Beyond T2 with three-electron density matrices: cyanic acid (HOCN), (8e, 7o)

The model geometry is planar Cs, with these bond lengths in Å: C–O 1.29; C–N 1.16; O–H 0.96. Angles: O–C–N 180°, H–O–C 112°. H is the Coulomb Hamiltonian of 8 electrons in the 7 natural orbitals of a ¹A′ CASSCF/cc-pVDZ solution, with 7 inner orbitals (6 a′, 1 a″) kept full. This finite model is defined by its integrals in double precision, and its lower bounds say nothing about the continuum.

Orbitals (Cs labels; main atomic weights):
1 (a′): on N; N 2s 54%, N 2p 42%
2 (a′): σ(O–H); O 2p 61%, H 1s 27%
3 (a″): π(C–N); N 2p 58%, C 2p 39%
4 (a′): in-plane π(C–N); N 2p 53%, C 2p 43%
5 (a′): in-plane π*(C–N); C 2p 50%, N 2p 46%
6 (a″): π*(C–N); C 2p 52%, N 2p 42%
7 (a′): σ*(O–H); H 1s 61%, O 2p 21%

The determinant Φ with occupations |2222000⟩ lies at −167.7380 hartree. E is H's lowest singlet eigenvalue, in millihartree (mEh) from there, and −E will be called the correlation energy. How much of the gap that the two-electron conditions leave do the four three-electron conditions close, and which of them matter?

Energy bounds are rounded outwards (lower ones down, upper ones up). The gaps and percentages that follow come from the printed numbers.

⟨H⟩ is linear in the one- and two-electron density matrices (the moments), so its minimum under conditions that every state obeys is a lower bound, here certified in interval arithmetic. The minimizing moments are called the optimum. With annihilators a, occupations n = a†a and their total N, ⟨B†B⟩ ≥ 0 for any linear combination B of monomials aa (D), a†a† (Q) or a†a (G). For aaa (T1) or a†aa (T2), the three-electron terms cancel in ⟨B†B + BB†⟩ ≥ 0. The moments are spin-invariant, and obey the sum rules ⟨X(N − 8)⟩ = ⟨XS_z⟩ = 0 for X = 1 or a†a.

Full CI (260 ¹A′ functions) gives a state Ψ with the leading weights |2222000⟩ 0.933, |2211110⟩ 0.022, |2220200⟩ 0.016, |2202020⟩ 0.015, |2022002⟩ 0.0079, |0222200⟩ 0.0018. Ψ proves E ≤ −104.6156 and is numerically exact, so a lower bound's gap to that is its own slack. With two-electron moments alone:
conditions | E ≥ | gap | gap over −E | seconds
DQG | −108.34 | 3.7244 | 3.6% | 0.2
DQG+T1 | −106.94 | 2.3244 | 2.2% | 0.4
DQG+T1+T2 | −105.336 | 0.7204 | 0.69% | 2.2

T1 and T2 each ask only that a sum of two squares be positive. With three-electron moments as further unknowns, each square can be held positive alone: ⟨B†B⟩ ≥ 0 for B of type aaa (D3) and a†a†a† (Q3), which add up to T1, and a†aa (E3) and a†a†a (F3), which add up to T2. The sum rules, now also with X = a†a†aa, tie the 56 electron triples to the 28 pairs. The unknowns grow from 365 to 3,903, and the new conditions are matrices of these sizes, by spatial symmetry.
operators | a′ | a″
D3, Q3, spin 1/2 | 60 | 52
D3, Q3, spin 3/2 | 15 | 20
E3, F3, spin 1/2 | 185 | 158
E3, F3, spin 3/2 | 75 | 72

Each line below adds some of them to DQG+T1+T2. An eigenvalue is the least value of a condition's mean square over B with coefficients of norm 1, and the last column has those below −10⁻⁵ of the conditions left out, at the optimum found. That optimum is uncertified. Its three-electron moments do not enter ⟨H⟩ and need not be unique, so one violated inequality can sometimes be mended at no cost, even where the whole condition cannot.
added | E ≥ | gap over −E | share of the DQG+T1+T2 gap closed | seconds | eigenvalues
D3 and Q3 | −105.335 | 0.69% | 0.1% | 50 | E3 −0.0045, F3 −0.0047
E3 | −104.6500 | 0.033% | 95% | 56 | Q3 −0.00067, F3 −0.00083
F3 | −104.6193 | 0.0035% | 99.5% | 56 | D3 −0.00009, E3 −0.00015
E3 and F3 | −104.6173 | 0.0016% | 99.8% | 63 | –
all four | −104.6172 | 0.0015% | 99.8% | 66 | –

With D3 and Q3, the optimum violates F3, for example on orbitals 1 [on N], 5 [in-plane π*(C–N)] and 6 [π*(C–N)]. Take B₁ = a†₅↑a†₆↑a₁↓, B₂ = a†₁↑a†₆↑a₅↓ and B₃ = a†₁↑a†₅↑a₆↓.
rounded mean of | Ψ | optimum
B₁†B₁ = n₁↓(1−n₅↑)(1−n₆↑) = n₁↓ − n₁↓n₅↑ − n₁↓n₆↑ + n₁↓n₅↑n₆↑ | 0.9445 | 0.9429
B₂†B₂ = (1−n₁↑)n₅↓(1−n₆↑) | 0.0019 | 0.0016
B₃†B₃ = (1−n₁↑)(1−n₅↑)n₆↓ | 0.0016 | 0.0012
B₁†B₂ = −(1−n₆↑)a†₁↑a†₁↓a₅↓a₅↑ | 0.0415 | 0.0415
B₁†B₃ = (1−n₅↑)a†₁↑a†₁↓a₆↓a₆↑ | −0.0379 | −0.0379
B₂†B₃ = −(1−n₁↑)a†₅↑a†₅↓a₆↓a₆↑ | −0.0017 | −0.0007
For B = B₁ − 9B₂ + 9B₃, the last column gives ⟨B†B⟩ = 0.9429 + 81×0.0016 + 81×0.0012 − 18×0.0415 − 18×0.0379 + 162×0.0007 = −0.1461, against 0.0742 in Ψ. T2 lets this pass, because the optimum's ⟨BB†⟩ is about 4.0, which makes up for it. Imposing this 3×3 block alone gains next to nothing.

With E3, the optimum violates F3, for example on orbitals 1 [on N], 2 [σ(O–H)] and 3 [π(C–N)]. Take B₁ = a†₁↑a†₃↓a₂↓ and B₂ = a†₁↑a†₂↑a₃↑.
rounded mean of | Ψ | optimum
B₁†B₁ = (1−n₁↑)n₂↓(1−n₃↓) = n₂↓ − n₁↑n₂↓ − n₂↓n₃↓ + n₁↑n₂↓n₃↓ | 0.00007 | 0.00005
B₂†B₂ = (1−n₁↑)(1−n₂↑)n₃↑ | 0.00004 | 0.00002
B₁†B₂ = (1−n₁↑)a†₂↑a†₂↓a₃↓a₃↑ | 0.00000 | 0.00034
In the last column the cross term's size exceeds the Cauchy–Schwarz limit √(0.00005×0.00002) = 0.00003. For B = B₁ − B₂, ⟨B†B⟩ = 0.00005 + 0.00002 − 2×0.00034 = −0.00061, against 0.00011 in Ψ. T2 lets this pass, because the optimum's ⟨BB†⟩ is about 0.036, which makes up for it. Imposing this 2×2 block alone gains next to nothing.

The optima can be compared with Ψ. In this selection, n with no arrow counts both spins, and S is an orbital's spin.
rounded mean of | Ψ | all four | DQG+T1+T2 | DQG
n₁ | 1.993 | 1.993 | 1.993 | 1.991
n₂ | 1.982 | 1.982 | 1.982 | 1.982
n₃ | 1.945 | 1.945 | 1.943 | 1.940
n₄ | 1.941 | 1.941 | 1.940 | 1.937
n₅ | 0.062 | 0.062 | 0.064 | 0.069
n₆ | 0.058 | 0.058 | 0.060 | 0.063
n₇ | 0.018 | 0.018 | 0.018 | 0.019
a†₅↑a†₅↓a₄↓a₄↑ | −0.128 | −0.128 | −0.129 | −0.135
a†₆↑a†₆↓a₃↓a₃↑ | −0.123 | −0.123 | −0.124 | −0.130
a†₇↑a†₇↓a₂↓a₂↑ | −0.091 | −0.091 | −0.091 | −0.092
S₃·S₆ | −0.015 | −0.015 | −0.015 | −0.015
S₄·S₅ | −0.015 | −0.015 | −0.014 | −0.015

So −104.6172 ≤ E ≤ −104.6156. The three-electron conditions divide the gap by about 0.7204/0.0016 = 450, for 30 times the run time.